Density-matrix bounds for HSB⁻ as the B–S bond stretches, (7e, 6o)

The model geometry is Cs, with these bond lengths in Å: B–S 1.79; S–H 1.46. Angle: H–S–B 113°. From there B–S is set to r = 1.79, 2.1, 2.6, 3, 3.6 and 4.5 Å, the pieces moving rigidly. At each point H is the Coulomb Hamiltonian of 7 electrons in the 6 natural orbitals of a ²A′ CASSCF/def2-SVP solution, with 8 inner orbitals (7 a′, 1 a″) kept full. This finite model is defined by its integrals in double precision, and its lower bounds say nothing about the continuum.

Orbitals at 1.79 Å (Cs labels; main atomic weights):
1 (a″): S 3pπ
2 (a′): σ(B–S); S 3p 65%, B 2p 18%
3 (a′): on B; B 2s 67%, B 2p 27%
4 (a′): on B; B 2p 81%, H 1s 9%
5 (a″): B 2pπ
6 (a′): σ*(B–S); B 2p 43%, S 3p 22%

E(r) is H's lowest doublet eigenvalue, in millihartree (mEh) from −422.539 hartree. The correlation energy will mean its depth below Φ, the high-spin determinant of these orbitals with most weight in that state. How do the lower bounds hold up along this path, and what do they prove about its shape?

Energy bounds are rounded outwards (lower ones down, upper ones up). The gaps and percentages that follow come from the printed numbers, and are rounded up where marked ≤.

⟨H⟩ is linear in the one- and two-electron density matrices (the moments), so its minimum under conditions that every state obeys is a lower bound, here certified in interval arithmetic. The minimizing moments are called the optimum. With annihilators a, occupations n = a†a and their total N, ⟨B†B⟩ ≥ 0 for any linear combination B of monomials aa (D), a†a† (Q) or a†a (G). For aaa (T1) or a†aa (T2), the three-electron terms cancel in ⟨B†B + BB†⟩ ≥ 0. With S_z = S = 1/2, the sum rules are ⟨X(N↑ − 4)⟩ = ⟨X(N↓ − 3)⟩ = ⟨XS₊⟩ = 0 for X = 1 or a†a.

Full CI gives the trial state Ψ (²A′), which is numerically exact, so the gaps below are the lower bounds' own slack.
r | natural occupations | weight of Φ | correlation energy | E ≤
1.79 Å | 1.99 1.98 1.94 1.00 0.07 0.02 | 0.96 | 31.9 | −31.893
2.1 Å | 1.99 1.98 1.92 1.00 0.07 0.03 | 0.95 | 35.1 | −27.674
2.6 Å | 2.00 1.98 1.91 1.00 0.07 0.05 | 0.94 | 35.6 | −3.856
3 Å | 2.00 2.00 1.90 1.00 0.06 0.04 | 0.94 | 33.7 | 11.631
3.6 Å | 2.00 2.00 1.89 1.00 0.06 0.05 | 0.94 | 33.8 | 25.558
4.5 Å | 2.00 2.00 1.89 1.00 0.06 0.05 | 0.94 | 34.5 | 36.552

Lower bounds, with each gap as a share of the correlation energy:
r | DQ | DQG | DQG+T1 | DQG+T1+T2
1.79 Å | −83.2 (161%) | −34.63 (8.6%) | −32.665 (2.4%) | −31.927 (0.11%)
2.1 Å | −69.3 (119%) | −30.85 (9.0%) | −28.421 (2.1%) | −27.696 (0.063%)
2.6 Å | −30.6 (75%) | −6.61 (7.7%) | −4.401 (1.5%) | −3.868 (0.034%)
3 Å | −8.4 (59%) | 10.165 (4.4%) | 11.494 (0.41%) | 11.628 (0.0089%)
3.6 Å | 3.9 (64%) | 24.842 (2.1%) | 25.529 (0.086%) | 25.557 (≤ 0.0030%)
4.5 Å | 11.7 (72%) | 36.040 (1.5%) | 36.548 (0.012%) | 36.551 (≤ 0.0029%)
mean seconds | 0.2 | 0.3 | 0.6 | 3.5

Next is the DQG optimum, uncertified. An eigenvalue is the least value of a condition's mean square over B with coefficients of norm 1 (– if above −10⁻⁵).
r | DQG gap | largest difference from Ψ's occupations | T1 eigenvalue | T2 eigenvalue | gap closed by T1
1.79 Å | 2.737 | 0.0057 | −0.0052 | −0.0072 | 72%
2.1 Å | 3.176 | 0.0091 | −0.0063 | −0.0096 | 76%
2.6 Å | 2.754 | 0.014 | −0.0070 | −0.012 | 80%
3 Å | 1.466 | 0.011 | −0.0058 | −0.0087 | 91%
3.6 Å | 0.716 | 0.0087 | −0.0033 | −0.0052 | 96%
4.5 Å | 0.512 | 0.0098 | −0.0028 | −0.0047 | 99.2%

At 1.79 Å, Ψ has the leading weights |222100⟩ 0.956, |220120⟩ 0.028, |202102⟩ 0.0045 (digits are occupations of that point's natural orbitals, in order). The DQG optimum violates T1, for example on orbitals 3, 4 [on B] and 5 [B 2pπ]. Take B₁ = a₅↓a₅↑a₄↓ and B₂ = a₄↓a₃↓a₃↑ (braces are anticommutators).
rounded mean of | Ψ | DQG
{B₁†, B₁} = n₄↓n₅↑n₅↓ + (1−n₄↓)(1−n₅↑)(1−n₅↓) = 1 − n₄↓ − n₅↑ − n₅↓ + n₄↓n₅↑ + n₄↓n₅↓ + n₅↑n₅↓ | 0.9623 | 0.9618
{B₂†, B₂} = n₃↑n₃↓n₄↓ + (1−n₃↑)(1−n₃↓)(1−n₄↓) | 0.0300 | 0.0259
{B₁†, B₂} = [n₄↓ + (1−n₄↓)]a†₅↑a†₅↓a₃↓a₃↑ = a†₅↑a†₅↓a₃↓a₃↑ | −0.1661 | −0.1659
In the last column the cross term's size exceeds the Cauchy–Schwarz limit √(0.9618×0.0259) = 0.1578. For B = B₁ + 5B₂, ⟨B†B + BB†⟩ = 0.9618 + 25×0.0259 − 10×0.1659 = −0.0497, against 0.0513 in Ψ. Alone, this 2×2 block gives E ≥ −34.58, closing 1.8% of the gap.

That optimum also violates T2, for example on orbitals 3, 4 [on B] and 5 [B 2pπ]. Take B₁ = a†₃↑a₅↓a₄↓ and B₂ = a†₅↑a₄↓a₃↓.
rounded mean of | Ψ | DQG
{B₁†, B₁} = (1−n₃↑)n₄↓n₅↓ + n₃↑(1−n₄↓)(1−n₅↓) = n₃↑ − n₃↑n₄↓ − n₃↑n₅↓ + n₄↓n₅↓ | 0.9643 | 0.9656
{B₂†, B₂} = n₃↓n₄↓(1−n₅↑) + (1−n₃↓)(1−n₄↓)n₅↑ | 0.0297 | 0.0260
{B₁†, B₂} = [n₄↓ + (1−n₄↓)]a†₅↑a†₅↓a₃↓a₃↑ = a†₅↑a†₅↓a₃↓a₃↑ | −0.1661 | −0.1659
In the last column the cross term's size exceeds the Cauchy–Schwarz limit √(0.9656×0.0260) = 0.1584. For B = B₁ + 5B₂, ⟨B†B + BB†⟩ = 0.9656 + 25×0.0260 − 10×0.1659 = −0.0434, against 0.0458 in Ψ. Alone, this 2×2 block gives E ≥ −34.58, closing 1.8% of the gap.

At 2.1 Å, where the DQG gap is largest in mEh, Ψ has the leading weights |222100⟩ 0.947, |220120⟩ 0.032, |202102⟩ 0.0061. The DQG optimum violates T1, for example on orbitals 2 [σ(B–S)], 3 [on B] and 6 [σ*(B–S)]. Take B₁ = a₃↓a₃↑a₂↓ and B₂ = a₆↓a₆↑a₂↓.
rounded mean of | Ψ | DQG
{B₁†, B₁} = n₂↓n₃↑n₃↓ + (1−n₂↓)(1−n₃↑)(1−n₃↓) = 1 − n₂↓ − n₃↑ − n₃↓ + n₂↓n₃↑ + n₂↓n₃↓ + n₃↑n₃↓ | 0.9505 | 0.9524
{B₂†, B₂} = n₂↓n₆↑n₆↓ + (1−n₂↓)(1−n₆↑)(1−n₆↓) | 0.0046 | 0.0021
{B₁†, B₂} = [n₂↓ + (1−n₂↓)]a†₃↑a†₃↓a₆↓a₆↑ = a†₃↑a†₃↓a₆↓a₆↑ | −0.0566 | −0.0674
In the last column the cross term's size exceeds the Cauchy–Schwarz limit √(0.9524×0.0021) = 0.0447. For B = B₁ + 10B₂, ⟨B†B + BB†⟩ = 0.9524 + 100×0.0021 − 20×0.0674 = −0.1856, against 0.2785 in Ψ. Alone, this 2×2 block gives E ≥ −30.65, closing 6.3% of the gap.

That optimum also violates T2, for example on orbitals 2 [σ(B–S)], 3 [on B] and 6 [σ*(B–S)]. Take B₁ = a†₆↑a₃↓a₂↓ and B₂ = a†₃↑a₆↓a₂↓.
rounded mean of | Ψ | DQG
{B₁†, B₁} = n₂↓n₃↓(1−n₆↑) + (1−n₂↓)(1−n₃↓)n₆↑ = n₆↑ + n₂↓n₃↓ − n₂↓n₆↑ − n₃↓n₆↑ | 0.948 | 0.953
{B₂†, B₂} = n₂↓(1−n₃↑)n₆↓ + (1−n₂↓)n₃↑(1−n₆↓) | 0.005 | 0.001
{B₁†, B₂} = −[n₂↓ + (1−n₂↓)]a†₃↑a†₃↓a₆↓a₆↑ = −a†₃↑a†₃↓a₆↓a₆↑ | 0.057 | 0.067
In the last column the cross term's size exceeds the Cauchy–Schwarz limit √(0.953×0.001) = 0.031. For B = B₁ − 10B₂, ⟨B†B + BB†⟩ = 0.953 + 100×0.001 − 20×0.067 = −0.287, against 0.308 in Ψ. Alone, this 2×2 block gives E ≥ −30.75, closing 3.1% of the gap.

At 4.5 Å, Ψ has the leading weights |222100⟩ 0.943, |220120⟩ 0.029, |220102⟩ 0.025. The DQG optimum violates T1, for example on orbitals 3 [B 2s], 5 [B 2pπ] and 6 [B 2p]. Take B₁ = a₆↓a₅↓a₅↑ and B₂ = a₆↓a₃↓a₃↑.
rounded mean of | Ψ | DQG
{B₁†, B₁} = n₅↑n₅↓n₆↓ + (1−n₅↑)(1−n₅↓)(1−n₆↓) = 1 − n₅↑ − n₅↓ − n₆↓ + n₅↑n₅↓ + n₅↑n₆↓ + n₅↓n₆↓ | 0.9456 | 0.9376
{B₂†, B₂} = n₃↑n₃↓n₆↓ + (1−n₃↑)(1−n₃↓)(1−n₆↓) | 0.0289 | 0.0279
{B₁†, B₂} = [n₆↓ + (1−n₆↓)]a†₅↑a†₅↓a₃↓a₃↑ = a†₅↑a†₅↓a₃↓a₃↑ | −0.1651 | −0.1689
In the last column the cross term's size exceeds the Cauchy–Schwarz limit √(0.9376×0.0279) = 0.1617. For B = B₁ + 5B₂, ⟨B†B + BB†⟩ = 0.9376 + 25×0.0279 − 10×0.1689 = −0.0539, against 0.0171 in Ψ. Alone, this 2×2 block, the better of two tried, gives E ≥ 36.432, closing 77% of the gap.

One point's lower bound and another's upper bound enclose E(4.5 Å) − E(1.79 Å), which the trial energies put at 68.445.
conditions | at least | at most | width over that
DQG | 36.040 − (−31.893) = 67.933 | 36.552 − (−34.63) = 71.182 | 4.7%
DQG+T1 | 36.548 − (−31.893) = 68.441 | 36.552 − (−32.665) = 69.217 | 1.1%
DQG+T1+T2 | 36.551 − (−31.893) = 68.444 | 36.552 − (−31.927) = 68.479 | 0.051%
DQG proves that 1.79 Å is the lowest of these points in this orbital space, whereas DQ cannot rule out 2.1 Å.